Thermal correlation of the spin-½ XYZ model on the chain at T = 20

The infinite chain has a site at each integer. Bonds join sites that differ by 1. Each site has Pauli matrices X, Y, Z, and H is the sum of −XᵢXⱼ − 2 YᵢYⱼ − 4 ZᵢZⱼ over bonds. Bound ⟨Z₁Z₂⟩, where spin 1 is on the site at 0 and spin 2 is on the site at 1, in any equilibrium state at temperature T = 20 that has all of H's symmetries.

Bounds are rounded outwards (lower ones down, upper ones up), unless marked "about". Gaps come from the printed numbers.

In equilibrium no local operator a can lower the free energy, which gives the energy–entropy balance ⟨a†[H,a]⟩/T ≥ ⟨a†a⟩ ln(⟨a†a⟩/⟨aa†⟩). The right side is convex, and so at least its tangent (1 + t)⟨a†a⟩ − c⟨aa†⟩ whenever c ≥ eᵗ.

Let spins 3 and 4 be those at positions −1 and 2. Then [H, X₁] = 4iZ₁Y₂ + 4iZ₁Y₃ − 8iY₁Z₂ − 8iY₁Z₃ and [H, Z₁] = 2iY₁X₂ + 2iY₁X₃ − 4iX₁Y₂ − 4iX₁Y₃, and so on. Symmetry, with complex conjugation, reduces the averages needed below to m₁ = ⟨Z₁Z₂⟩, m₂ = ⟨X₁X₂⟩, m₃ = ⟨Y₁Y₂⟩, m₄ = ⟨Z₂Z₃⟩, m₅ = ⟨Y₂Y₃⟩ and m₆ = ⟨X₂X₃⟩. Each inequality is scaled to whole numbers.

For a lower bound:
a = X₁X₂ − Y₁Y₂ has ⟨a†a⟩ = 2 + 2m₁, ⟨aa†⟩ = 2 + 2m₁ and ⟨a†[H,a]⟩ = 32m₁ + 4m₂ + 8m₃ + 32m₄, and with t = 0, c = 1 gives 8m₁ + m₂ + 2m₃ + 8m₄ ≥ 0.
a = −iY₂ − X₁Z₂ − iY₁ − Z₁X₂ has ⟨a†a⟩ = 4 − 4m₁ + 4m₂ + 4m₃, ⟨aa†⟩ = 4 + 4m₁ − 4m₂ + 4m₃ and ⟨a†[H,a]⟩ = −24 + 56m₁ − 16m₂ − 8m₃ − 32m₄ + 16m₅ + 8m₆, and with t = 0, c = 1 gives −3 + 27m₁ − 22m₂ − m₃ − 4m₄ + 2m₅ + m₆ ≥ 0.
a = X₂ + X₁ + iY₁Z₂ + iZ₁Y₂ has ⟨a†a⟩ = 4 − 4m₁ + 4m₂ + 4m₃, ⟨aa†⟩ = 4 + 4m₁ + 4m₂ − 4m₃ and ⟨a†[H,a]⟩ = −16 + 48m₁ − 8m₂ − 32m₄ + 16m₅ + 8m₆, and with t = 1/8, c = 17/15 gives −23 + 343m₁ − 11m₂ − 271m₃ − 48m₄ + 24m₅ + 12m₆ ≥ 0.
a = −iY₂ + X₁Z₂ + iY₁ − Z₁X₂ has ⟨a†a⟩ = 4 − 4m₁ − 4m₂ − 4m₃, ⟨aa†⟩ = 4 + 4m₁ + 4m₂ − 4m₃ and ⟨a†[H,a]⟩ = −40 + 72m₁ + 48m₂ + 56m₃ − 32m₄ − 16m₅ − 8m₆, and with t = −1/4, c = 11/14 gives −65 + 341m₁ + 299m₂ + 93m₃ − 56m₄ − 28m₅ − 14m₆ ≥ 0.
Added with weights 81, 69, 2, 5, these make −578 + 4902m₁ + 36m₂ + 16m₃ − 4m₄ + 46m₅ + 23m₆ ≥ 0. As no m exceeds 1 in size, m₁ ≥ 151/1634, about 0.092.

For an upper bound:
a = X₁X₂ + Y₁Y₂ has ⟨a†a⟩ = 2 − 2m₁, ⟨aa†⟩ = 2 − 2m₁ and ⟨a†[H,a]⟩ = 32m₁ + 4m₂ + 8m₃ − 32m₄, and with t = 0, c = 1 gives 8m₁ + m₂ + 2m₃ − 8m₄ ≥ 0.
a = X₂ + X₁ − iY₁Z₂ − iZ₁Y₂ has ⟨a†a⟩ = 4 + 4m₁ + 4m₂ − 4m₃, ⟨aa†⟩ = 4 − 4m₁ + 4m₂ + 4m₃ and ⟨a†[H,a]⟩ = 16 + 48m₁ + 24m₂ + 32m₄ − 16m₅ + 8m₆, and with t = 1/2, c = 5/3 gives 11 − 77m₁ + 14m₂ + 95m₃ + 12m₄ − 6m₅ + 3m₆ ≥ 0.
a = −iY₂ + X₁Z₂ − iY₁ + Z₁X₂ has ⟨a†a⟩ = 4 + 4m₁ − 4m₂ + 4m₃, ⟨aa†⟩ = 4 − 4m₁ + 4m₂ + 4m₃ and ⟨a†[H,a]⟩ = 24 + 56m₁ − 16m₂ + 40m₃ + 32m₄ + 16m₅ − 8m₆, and with t = 1/2, c = 5/3 gives 14 − 74m₁ + 89m₂ + 20m₃ + 12m₄ + 6m₅ − 3m₆ ≥ 0.
a = X₂ − X₁ + iY₁Z₂ − iZ₁Y₂ has ⟨a†a⟩ = 4 + 4m₁ − 4m₂ + 4m₃, ⟨aa†⟩ = 4 − 4m₁ − 4m₂ − 4m₃ and ⟨a†[H,a]⟩ = 48 + 80m₁ − 40m₂ + 64m₃ + 32m₄ + 16m₅ − 8m₆, and with t = 1, c = 11/4 gives 27 − 75m₁ − 25m₂ − 79m₃ + 8m₄ + 4m₅ − 2m₆ ≥ 0.
Added with weights 47, 15, 3, 20, these make 747 − 2501m₁ + 24m₂ − m₃ + 8m₅ − 4m₆ ≥ 0. As no m exceeds 1 in size, m₁ ≤ 784/2501, about 0.313.

Imposing this for every a on k connected sites, at 12 equally spaced t up to ±0.6875, with stationarity and positive density matrices on k + 1 sites, is a semidefinite program. Gaps are relative to a 14-site cluster's uncertified 0.19.
k | shapes of k sites | unknown averages | m₁ ≥ | m₁ ≤ | gap | time
1 | 1 | 3 | −0.203 | 1.000 | 633% | 0.2 s
2 | 1 | 6 | 0.119 | 0.289 | 89% | 0.1 s
3 | 1 | 24 | 0.166 | 0.224 | 31% | 0.6 s
4 | 1 | 63 | 0.180 | 0.203 | 12% | 12 s

At k = 4, the range is [−0.940, 0.987] without the balance inequalities, [0.180, 0.326] with only the negative t, [0.140, 0.203] with only the positive t, and [0.178, 0.208] with four t up to ±0.5625. Leaving out stationarity gives [0.177, 0.204]. At other temperatures, with the t spaced to suit, it is [0.049, 0.051] at T = 80, [0.095, 0.101] at T = 40, [0.306, 0.409] at T = 10 and [0.423, 0.767] at T = 5.